The first gap of a non-separable two-dimensional optical lattice, without searching the zone

An atom in the infinite continuum has H = −(∂x² + ∂y²) + V, of period 2π in each coordinate, with

V = −C₁ − 0.6 C₂ − 0.4 C₃ + 0.3 C₄
C₁ = cos x
C₂ = cos y
C₃ = cos 2y
C₄ = cos 2x cos y

All quantities are dimensionless, and Eₙ(k) is the nth Bloch level. Bound Δ = min E₂(k) − max E₁(k).

Bounds are rounded outwards (lower ones down, upper ones up). Percentages and bounds on Δ come from the printed numbers.

First compare with separable potentials. For factors in [−1, 1], a product falls short of 1 by at most the sum of their shortfalls, and is at most the mean of their squares. Both bounds are exact at the origin:

−1 + cos 2x + cos y ≤ C₄ ≤ 1/2 + (1/4) cos 4x + (1/4) cos 2y
V ≥ V₋ = −0.3 − cos x + 0.3 cos 2x − 0.3 cos y − 0.4 cos 2y
V ≤ V₊ = 0.15 − cos x + 0.075 cos 4x − 0.6 cos y − 0.325 cos 2y

Their bands are sums of one-dimensional bands, whose edges are periodic or antiperiodic levels. Leaving out the constants:

axis | V₋: band 1 starts above | V₋: band 2 starts above | V₊: band 1 ends below
x | −0.337 | 0.507 | −0.347
y | −0.077 | 0.392 | −0.147

So E₁ ≤ 0.15 − 0.347 − 0.147 = −0.344 and, exciting along y, E₂ ≥ −0.3 − 0.337 + 0.392 = −0.245. That proves Δ ≥ 0.099.

Next put walls at x, y = ±π. Every Bloch state is allowed by free (Neumann) walls, and every state within hard (Dirichlet) walls obeys any Bloch condition. So at all k, E₂ is at least the second free level N₂, and E₁ at most the first hard level D₁. The box's states separate by parity. Term by term V ≥ −(1×1 + 0.6×1 + 0.4×1 + 0.3×1) = −2.3, and subdividing the cell proves V ≥ v = −1.72.

The factor cosⁿ(x/2) vanishes on the walls, and has ⟨−∂x²⟩ = n²/(8n − 4) and ⟨cos hx⟩ = n!²/[(n − h)!(n + h)!]. The product with n = 2 and 2 has kinetic energy 1/3 + 1/3, and ⟨C₁⟩ = 2/3, ⟨C₂⟩ = 2/3, ⟨C₃⟩ = 1/6 and ⟨C₄⟩ = 1/9. So D₁ ≤ −0.433, which with the bound from V₋ gives Δ ≥ 0.188.

N₂ is the least of the second all-even free level and the other parities' lowest ones. To see how one is bounded, take the lowest that is odd only in y.

function | kinetic energy t | mean square
f₁ = sin(y/2) | 0.25 | 1/2
f₂ = cos x sin(y/2) | 1.25 | 1/4
f₃ = sin(3y/2) | 2.25 | 1/2
f₄ = cos x sin(3y/2) | 3.25 | 1/4
f₅ = cos 2x sin(y/2) | 4.25 | 1/4
f₆ = cos 2x sin(3y/2) | 6.25 | 1/4
f₇ = sin(5y/2) | 6.25 | 1/2
f₈ = cos x sin(5y/2) | 7.25 | 1/4
f₉ = cos 3x sin(y/2) | 9.25 | 1/4
f₁₀ = cos 3x sin(3y/2) | 11.25 | 1/4

C₁f₁ = f₂
C₂f₁ = −(1/2) f₁ + (1/2) f₃
C₃f₁ = −(1/2) f₃ + (1/2) f₇
C₄f₁ = −(1/2) f₅ + (1/2) f₆
Vf₁ = 0.3 f₁ − f₂ − 0.1 f₃ − 0.15 f₅ + 0.15 f₆ − 0.2 f₇
C₁f₂ = (1/2) f₁ + (1/2) f₅
C₂f₂ = −(1/2) f₂ + (1/2) f₄
C₃f₂ = −(1/2) f₄ + (1/2) f₈
C₄f₂ = −(1/4) f₂ + (1/4) f₄ − (1/4) f₉ + (1/4) f₁₀
Vf₂ = −0.5 f₁ + 0.225 f₂ − 0.025 f₄ − 0.5 f₅ − 0.2 f₈ − 0.075 f₉ + 0.075 f₁₀

Orthogonal to f₁ and f₂, H ≥ t + v ≥ 2.25 − 1.72 = 0.53. So E = 0.09 is a lower bound if the Schur complement of H − E on f₁ and f₂ is nonnegative. Each other function lowers that by at most the product of its couplings over t + v − E, which leaves 1/2 × [[a, b], [b, c]], with
a = 0.46 − 0.01/0.44 − 0.01125/2.44 − 0.05125/4.44 ≥ 0.421
c = 0.6925 − 0.0003125/1.44 − 0.125/2.44 − 0.02/5.44 − 0.0028125/7.44 − 0.0028125/9.44 ≥ 0.636
|b| = |−0.5 − 0.0375/2.44| ≤ 0.516
As a > 0 and ac ≥ b², this level is at least 0.09. That is above the −0.245 from V₋.

In large bases of sines and cosines, Ritz's method and a Schur complement, with V ≥ −1.72 on the omitted functions, give:

walls | first function | its energy | lowest level | second level
free | 1 | 0 | [−0.574, −0.573] | [0.555, 0.556]
free | sin(y/2) | 0.55 | [0.12899, 0.12900] | –
free | sin(x/2) | 0.75 | [0.325, 0.326] | –
free | sin(x/2) sin(y/2) | 1.3 | [1.158, 1.159] | –
hard | cos(x/2) cos(y/2) | −0.3 | [−0.47726, −0.47725] | –

So N₂ ≥ 0.12899, from the sin(y/2) level, D₁ ≤ −0.47725, and Δ ≥ 0.60624. Conversely, E₂ ≤ 0.12900 at k = (0, 1/2) and E₁ ≥ −0.47726 at (1/2, 1/2), so Δ ≤ 0.60626. Reflected in the walls, a box's states are Bloch states, and here the walls lose nothing within the precision. Smaller bases, with at least one function for each level, fall short of that upper bound on Δ as follows.

kinetic energy up to | free functions | N₂ ≥ | D₁ ≤ | Δ ≥ | relative shortfall | time
1 | 6 | −0.84 | −0.29 | −0.55 | 191% | 18 ms
2.5 | 13 | 0.105 | −0.464 | 0.569 | 6.1% | 25 ms
5 | 22 | 0.126 | −0.466 | 0.592 | 2.4% | 10 ms
10 | 39 | 0.12895 | −0.47698 | 0.60593 | 0.054% | 11 ms
20 | 71 | 0.12899 | −0.47724 | 0.60623 | 0.0049% | 11 ms

Moving one pair of walls to 0 and 2π gives N₂ ≥ −0.54 and D₁ ≤ 0.371 for x; N₂ ≥ −0.513 and D₁ ≤ 0.157 for y. Each of these fails to separate the bands.